Free energy of the Ashkin–Teller model on the edge-decorated honeycomb lattice

The infinite edge-decorated honeycomb lattice has sites A to E in each cell (x,y). The bonds are A–B, A–C, A–E(0,−1), B–D(−1,0), C–D, D–E and their translates, where a bare letter means cell 0. Each site has an arrow at 0, 1, 2 or 3 right angles. δᵢⱼ is 1 for parallel arrows, oᵢⱼ is 1 for opposite ones, and both are otherwise 0. The Boltzmann weight has a factor (2/5)^δᵢⱼ · 3^oᵢⱼ for each bond. Z sums these weights on a box of N sites with free boundaries. Bound p = lim (ln Z)/N, which is −βf per site.

Bounds are rounded outwards (lower ones down, upper ones up). Gaps and percentages come from the printed numbers.

Give the states 0, 1, 2, 3 independent probabilities (1/11, 1/66, 1/11, 53/66) on A and D; (4/31, 22/31, 4/31, 1/31) on B, C and E. By Gibbs–Bogoliubov, p is at least any state's entropy plus its mean log weight, here 0.79980 + 0.07214 ln(2/5) + 0.71261 ln 3, so p ≥ 1.5165.

Order the sites by y, then x, then letter, and write the weight as a product of one factor W per site, which depends on that site and on a few earlier ones, its shield. Summing over the last site turns its W into a number R(shield), and so on backwards, so each site multiplies Z by between min R and max R. Moving a positive factor from some sites in one W to their translates in another leaves p unchanged, and can make R more even. Each site is numbered 0, and its shield 1, 2, … is the first k of its list, but always includes those before the semicolon, with which it interacts.
A: E(0,−1); D(−1,0), E(1,−1), E(−1,0), E(2,−1), E(−2,0)
B: A, D(−1,0);
C: A; E(1,−1), E(−1,0), E(2,−1), E(−2,0), E(3,−1)
D: C; E(1,−1), E(−1,0), E(2,−1), E(−2,0), E(3,−1)
E: D; E(−1,0), E(2,−1), E(1,−1), E(−2,0), E(3,−1)
Shield states are listed up to rotations and reflections of all the spins together.

With nothing moved, only the sites that interact with site 0 matter.
A: W = (2/5)^δ₀₁ · 3^o₀₁, and R = 2/5 + 2 + 3 = 27/5 always.
B: W = (2/5)^(δ₀₁ + δ₀₂) · 3^(o₀₁ + o₀₂), so R(00) = 4/25 + 2 + 9 = 279/25, R(01) = 2×2/5 + 2×3 = 34/5, R(02) = 2×6/5 + 2 = 22/5.
C: W = (2/5)^δ₀₁ · 3^o₀₁, and R = 2/5 + 2 + 3 = 27/5 always.
D: W = (2/5)^δ₀₁ · 3^o₀₁, and R = 2/5 + 2 + 3 = 27/5 always.
E: W = (2/5)^δ₀₁ · 3^o₀₁, and R = 2/5 + 2 + 3 = 27/5 always.
Hence 27/5 × 22/5 × 27/5 × 27/5 × 27/5 ≤ e^(5p) ≤ 27/5 × 279/25 × 27/5 × 27/5 × 27/5, and 1.645 ≤ p ≤ 1.832.

At k = 2, move factors from 1,2 of A to 2,0 of D; 1,2 of B to 0,2 of A and 1,2 of D to 0,2 of C.
A: W = (2/5)^δ₀₁ · 3^o₀₁ · (21/17)^δ₁₂ · (18/11)^δ₀₂ · (19/24)^o₁₂ · (11/17)^o₀₂, so R(00) = 0.809 + 2×1.235 + 2.398 = 5.677, R(01) = 0.400 + 1.636 + 3.000 + 0.647 = 5.683, R(02) = 0.205 + 2×0.792 + 3.886 = 5.675.
B: W = (2/5)^(δ₀₁ + δ₀₂) · 3^(o₀₁ + o₀₂) · (11/18)^δ₁₂ · (17/11)^o₁₂, so R(00) = 22/225 + 2×11/18 + 11/2 = 341/50, R(01) = R(02) = 2×2/5 + 2×3 = 34/5.
C: W = (2/5)^δ₀₁ · 3^o₀₁ · (19/17)^δ₀₂ · (9/10)^o₀₂, so R(00) = 38/85 + 2 + 27/10 = 175/34, R(01) = 2/5 + 19/17 + 3 + 9/10 = 921/170, R(02) = 9/25 + 2 + 57/17 = 2428/425.
D: W = (2/5)^δ₀₁ · 3^o₀₁ · (17/21)^δ₀₂ · (17/19)^δ₁₂ · (24/19)^o₀₂ · (10/9)^o₁₂, so R(00) = 0.2897 + 2×0.8947 + 3.3906 ≈ 5.470, R(01) = 0.400 + 0.810 + 3.000 + 1.263 = 5.473, R(02) = 0.5614 + 2×1.1111 + 2.6984 = 5.482.
E: W = (2/5)^δ₀₁ · 3^o₀₁, and R = 2/5 + 2 + 3 = 27/5 always.
Hence, rounding outwards, 5.674 × 34/5 × 175/34 × 5.469 × 27/5 ≤ e^(5p) ≤ 5.684 × 341/50 × 2428/425 × 5.483 × 27/5, and 1.735 ≤ p ≤ 1.758.

At k = 3, move factors from 1,2 of A to 2,0 of D; 1,3 of A to 2,0 of E; 1,2 of B to 0,2 of A; 1,2 of C to 0,3 of A and 1,2 of D to 0,2 of C.
A: W = (2/5)^δ₀₁ · 3^o₀₁ · (37/30)^δ₁₂ · (30/31)^δ₁₃ · (23/14)^δ₀₂ · (20/21)^δ₀₃ · (4/5)^o₁₂ · (11/17)^o₀₂ · (20/19)^o₀₃, so R(000) = 5.573, R(001) = 5.677, R(002) = 5.600, R(010) = 5.641, R(011) = 5.646, R(012) = 0.421 + 1.643 + 2.857 + 0.647 = 5.568, R(013) = 5.746, R(020) = 0.1908 + 2×0.7742 + 4.0165 ≈ 5.756, R(021) = 5.754, R(022) = 5.573.
B: W = (2/5)^(δ₀₁ + δ₀₂) · 3^(o₀₁ + o₀₂) · (14/23)^δ₁₂ · (17/11)^o₁₂, so R(00) = 56/575 + 2×14/23 + 126/23 = 3906/575, R(01) = R(02) = 2×2/5 + 2×3 = 34/5.
C: W = (2/5)^δ₀₁ · 3^o₀₁ · (21/20)^δ₁₂ · (59/53)^δ₀₂ · (19/20)^o₁₂ · (28/31)^o₀₂, so R(000) = R(001) = R(002) = 0.468 + 2×1.050 + 2.845 = 5.413, R(020) = R(021) = R(022) = 0.343 + 2×0.950 + 3.173 = 5.416, and otherwise R = 5.416.
D: W = (2/5)^δ₀₁ · 3^o₀₁ · (30/37)^δ₀₂ · (53/59)^δ₁₂ · (5/4)^o₀₂ · (31/28)^o₁₂, so R(000) = R(001) = R(002) = 0.2913 + 2×0.8983 + 3.3686 ≈ 5.457, R(020) = R(021) = R(022) = 0.554 + 2×1.107 + 2.693 = 5.461, and otherwise R = 5.461.
E: W = (2/5)^δ₀₁ · 3^o₀₁ · (31/30)^δ₀₂, so R(000) = R(001) = R(002) = 31/75 + 2 + 3 = 406/75, R(020) = R(021) = R(022) = 2/5 + 2 + 31/10 = 11/2, and otherwise R = 163/30.
Hence, rounding outwards, 5.568 × 3906/575 × 5.412 × 5.456 × 406/75 ≤ e^(5p) ≤ 5.756 × 34/5 × 5.417 × 5.461 × 11/2, and 1.741 ≤ p ≤ 1.752.

Next, arbitrary moved factors are optimized for each side separately, the lower one by a local search. The upper bound is then the Markov entropy decomposition, which replaces the entropy per site by that of a site given its shield. Gaps are relative to Δ = p − 1.4410, the gain over uniformly random states, which is 0.305 at the midpoint of the best bounds.
k | shield states | p ≥ | p ≤ | gap/Δ | time
1 | 7 | 1.675 | 1.832 | 51% | 0.2 s
2 | 15 | 1.736 | 1.757 | 6.9% | 0.2 s
3 | 43 | 1.7442 | 1.7488 | 1.5% | 0.3 s
4 | 147 | 1.74602 | 1.74693 | 0.30% | 0.8 s
5 | 547 | 1.74637 | 1.74659 | 0.072% | 7 s
6 | 2,115 | 1.746460 | 1.746505 | 0.015% | 7 s

The Bethe approximation, 1.746420, lies 0.013% of Δ below the best lower bound. At k = 5, the upper bound is 1.832 with nothing moved, no better with one-site factors, 1.74665 with pairs and 1.74659 with triples, as with all factors.

The local distribution that attains the k = 6 upper bound has, uncertified, ⟨δᵢⱼ⟩ = 0.074 and ⟨oᵢⱼ⟩ = 0.556, against 0.060 and 0.594 in the product state. With the weight 3^(oᵢⱼ) changed to w^(oᵢⱼ), the bounds on p are these.
w | product state ≥ | k = 5 ≥ | k = 5 ≤
3/2 | 1.233 | 1.35591276 | 1.35591343
2 | 1.319 | 1.500663 | 1.500674
5/2 | 1.404 | 1.629808 | 1.629869
3 | 1.516 | 1.74637 | 1.74659
4 | 1.763 | 1.9501 | 1.9514
5 | 1.991 | 2.1241 | 2.1279
8 | 2.517 | 2.534 | 2.560